Forces and potentials from energy bounds for ¹A₁, ³A₁ and ³B₂ in HeH₃³⁺ (60° rhombus, R = 1.5 bohr)

Two electrons move in the continuum around fixed nuclei: H(1), He, H(2) and H(3) go round a rhombus of side R, whose angle at H(1) is 60°, where R = 1.5. In atomic units Ĥ = h₁ + h₂ + 1/r₁₂, with h = −∇²/2 − 1/r_H(1) − 2/r_He − 1/r_H(2) − 1/r_H(3). Energies omit the nuclear repulsion, 2·1/1.5 + 3·2/1.5 + 1/2.598 ≈ 5.718. The point group is C2v, with H(1) at (0, 1.30, −0.15), He at (0, 0, 0.60), H(2) at (0, −1.30, −0.15) and H(3) at (0, 0, −0.90). In each of the sectors ¹A₁ (totally symmetric), ³A₁ and ³B₂ (transforming like y), the levels are E₀ ≤ E₁ ≤ …, with each multiplet counted once. What does an enclosure of E₀ prove about the exact state?

Bounds are rounded outwards (lower ones and ρ down, upper ones up), and the factor 2λ + 2c − s is rounded up. Relative widths come from the printed numbers.

Certified lower bounds on the levels of h include −4.094 (1a₁), −2.675 (2a₁), −2.544 (1b₂), −1.839 (3a₁), −1.527 (4a₁), −1.384 (2b₂) and −1.170 (3b₂). Their sums bound the levels of Ĥ, as the repulsion is positive. Bazley's projection, 1/r₁₂ ≥ (Q r₁₂ Q)⁻¹ with Q spanned by the pairs of 38 orbitals, restores part of it:

sector | some low configurations without repulsion | Bazley's E₀ ≥ | Bazley's E₁ ≥
¹A₁ | (1a₁)² −8.188, 1a₁ 2a₁ −6.769, 1a₁ 3a₁ −5.933 | −7.177 | −5.929
³A₁ | 1a₁ 2a₁ −6.769, 1a₁ 3a₁ −5.933, 1a₁ 4a₁ −5.621 | −6.164 | −5.419
³B₂ | 1a₁ 1b₂ −6.638, 1a₁ 2b₂ −5.478, 1a₁ 3b₂ −5.264 | −6.053 | −5.026

A normalized ψ of K correlated Gaussians has λ = ⟨Ĥ⟩ and r = (Ĥ − λ)ψ. Even with half its kinetic energy, h is certified to stay above −6.4. So with T the electrons' kinetic energy and any s > 0, Ĥ + c ≥ (T + s)/2 for c = 12.8 + s/2. Given ρ ≤ E₁ and μ ≥ ⟨r|(Ĥ + c)⁻¹|r⟩, the weighted Temple inequality bounds λ − E₀ by ε = μ(ρ + c)/(ρ − λ). Where Bazley's bound on E₀ is closer, ε is the distance to that. The part χ of ψ orthogonal to the exact state lies above ρ and has ⟨χ|Ĥ − E₀|χ⟩ ≤ ε, so ‖χ‖² ≤ b = ε/(ρ − λ) and ⟨χ|T|χ⟩ ≤ τ = 2ε + (2λ + 2c − s)b. By hydrogen's inequality ⟨χ|1/r|χ⟩ ≤ ‖χ‖‖∇χ‖, its 1/r₁₂ is at most √(bτ), and its Σ1/r over both electrons twice that. For an operator A ≥ 0, √⟨A⟩ obeys the triangle inequality, so the exact mean lies between the two values (√⟨ψ|A|ψ⟩ ± √⟨χ|A|χ⟩)², once the larger is divided by 1 − b. Each step is rounded outwards, with μ covering the rounding of λ, and each ± has one more unit in its last digit for the rounding of the root before it.

¹A₁ has ρ = −5.929, s = 2 and c = 13.8. Some smaller bases give:

K | λ | μ | ε | b | τ | √(T in ψ) ± √τ | exact T
32 | −7.1204 | 0.00231 | 0.0153 | 0.0129 | 0.178 | 1.736 ± 0.423 | [1.7, 4.8]
64 | −7.12118 | 0.000324 | 0.00214 | 0.00180 | 0.0248 | 1.736 ± 0.159 | [2.4, 3.6]
128 | −7.121288 | 3.73×10⁻⁵ | 0.000247 | 0.000208 | 0.00286 | 1.7364 ± 0.0536 | [2.83, 3.21]

At K = 256 (100 s), λ = −7.1212998 and μ = 4.09×10⁻⁶. Rounding up, ε = 0.0000271, b = 0.0000271/1.1922998 = 2.28×10⁻⁵, τ = 2·0.0000271 + 11.36·2.28×10⁻⁵ = 0.000314 and √(bτ) = 8.47×10⁻⁵.

A | mean in ψ | its root ± √(bound in χ) | exact mean | relative width
T | 3.01501 | 1.7364 ± 0.0179 | [2.95, 3.08] | 4.3%
1/r₁₂ | 0.943095 | 0.97113 ± 0.00922 | [0.925, 0.962] | 3.9%
Σ1/r_H(1) | 1.46816 | 1.2117 ± 0.0132 | [1.436, 1.501] | 4.4%
Σ1/r_He | 3.23942 | 1.7998 ± 0.0132 | [3.191, 3.288] | 3.0%
Σ1/r_H(3) | 1.66424 | 1.2901 ± 0.0132 | [1.630, 1.699] | 4.1%

³A₁ has ρ = −5.419, s = 2 and c = 13.8. Some smaller bases give:

K | λ | μ | ε | b | τ | √(T in ψ) ± √τ | exact T
32 | −6.1496 | 0.00377 | 0.0144 | 0.0198 | 0.293 | 1.874 ± 0.543 | [1.7, 6.0]
64 | −6.15104 | 0.000484 | 0.00555 | 0.00759 | 0.113 | 1.874 ± 0.338 | [2.3, 5.0]
128 | −6.151203 | 7.05×10⁻⁵ | 0.000807 | 0.00111 | 0.0164 | 1.874 ± 0.130 | [3.04, 4.03]

At K = 256 (110 s), λ = −6.151226 and μ = 9.36×10⁻⁶. Rounding up, ε = 0.000108, b = 0.000108/0.732226 = 0.000148, τ = 2·0.000108 + 13.30·0.000148 = 0.00219 and √(bτ) = 0.000570.

A | mean in ψ | its root ± √(bound in χ) | exact mean | relative width
T | 3.51068 | 1.8737 ± 0.0469 | [3.33, 3.69] | 10%
1/r₁₂ | 0.59227 | 0.7696 ± 0.0240 | [0.555, 0.630] | 13%
Σ1/r_H(1) | 1.38174 | 1.1755 ± 0.0339 | [1.30, 1.47] | 12%
Σ1/r_He | 2.78465 | 1.6687 ± 0.0339 | [2.67, 2.90] | 8.3%
Σ1/r_H(3) | 1.92139 | 1.3861 ± 0.0339 | [1.82, 2.02] | 10%

³B₂ has ρ = −5.026, s = 2 and c = 13.8. Some smaller bases give:

K | λ | μ | ε | b | τ | √(T in ψ) ± √τ | exact T
32 | −6.0378 | 0.00193 | 0.0152 | 0.0151 | 0.235 | 1.749 ± 0.486 | [1.5, 5.1]
64 | −6.03852 | 0.000286 | 0.00248 | 0.00245 | 0.0382 | 1.749 ± 0.197 | [2.4, 3.8]
128 | −6.038621 | 3.69×10⁻⁵ | 0.000320 | 0.000317 | 0.00493 | 1.7489 ± 0.0704 | [2.81, 3.32]

At K = 256 (110 s), λ = −6.0386335 and μ = 5.23×10⁻⁶. Rounding up, ε = 0.0000454, b = 0.0000454/1.0126335 = 4.49×10⁻⁵, τ = 2·0.0000454 + 13.53·4.49×10⁻⁵ = 0.000699 and √(bτ) = 0.000178.

A | mean in ψ | its root ± √(bound in χ) | exact mean | relative width
T | 3.05869 | 1.7489 ± 0.0266 | [2.96, 3.16] | 6.5%
1/r₁₂ | 0.57258 | 0.7567 ± 0.0135 | [0.552, 0.594] | 7.3%
Σ1/r_H(1) | 1.63752 | 1.2797 ± 0.0190 | [1.589, 1.687] | 6.0%
Σ1/r_He | 2.48284 | 1.5757 ± 0.0190 | [2.42, 2.55] | 5.2%
Σ1/r_H(3) | 1.42918 | 1.1955 ± 0.0190 | [1.384, 1.476] | 6.4%

The total energy E is E₀ ∈ [λ − ε, λ] plus the centres' own [5.7182, 5.7183]. The virial theorem gives the force on a uniform stretch, −R dE/dR = E + ⟨T⟩:

state | E | E + ⟨T⟩ | dE/dR | the frame tends to
¹A₁ | [−1.4032, −1.4029] | [1.5468, 1.6771] | [−1.119, −1.031] | expand
³A₁ | [−0.4332, −0.4329] | [2.8968, 3.2571] | [−2.18, −1.93] | expand
³B₂ | [−0.3205, −0.3203] | [2.6395, 2.8397] | [−1.90, −1.75] | expand

The exact means are ordered (with overlapping ones in braces) as follows.
T: {¹A₁, ³B₂} < ³A₁
1/r₁₂: {³B₂, ³A₁} < ¹A₁
Σ1/r_H(1): {³A₁, ¹A₁} < ³B₂
Σ1/r_He: ³B₂ < ³A₁ < ¹A₁
Σ1/r_H(3): ³B₂ < ¹A₁ < ³A₁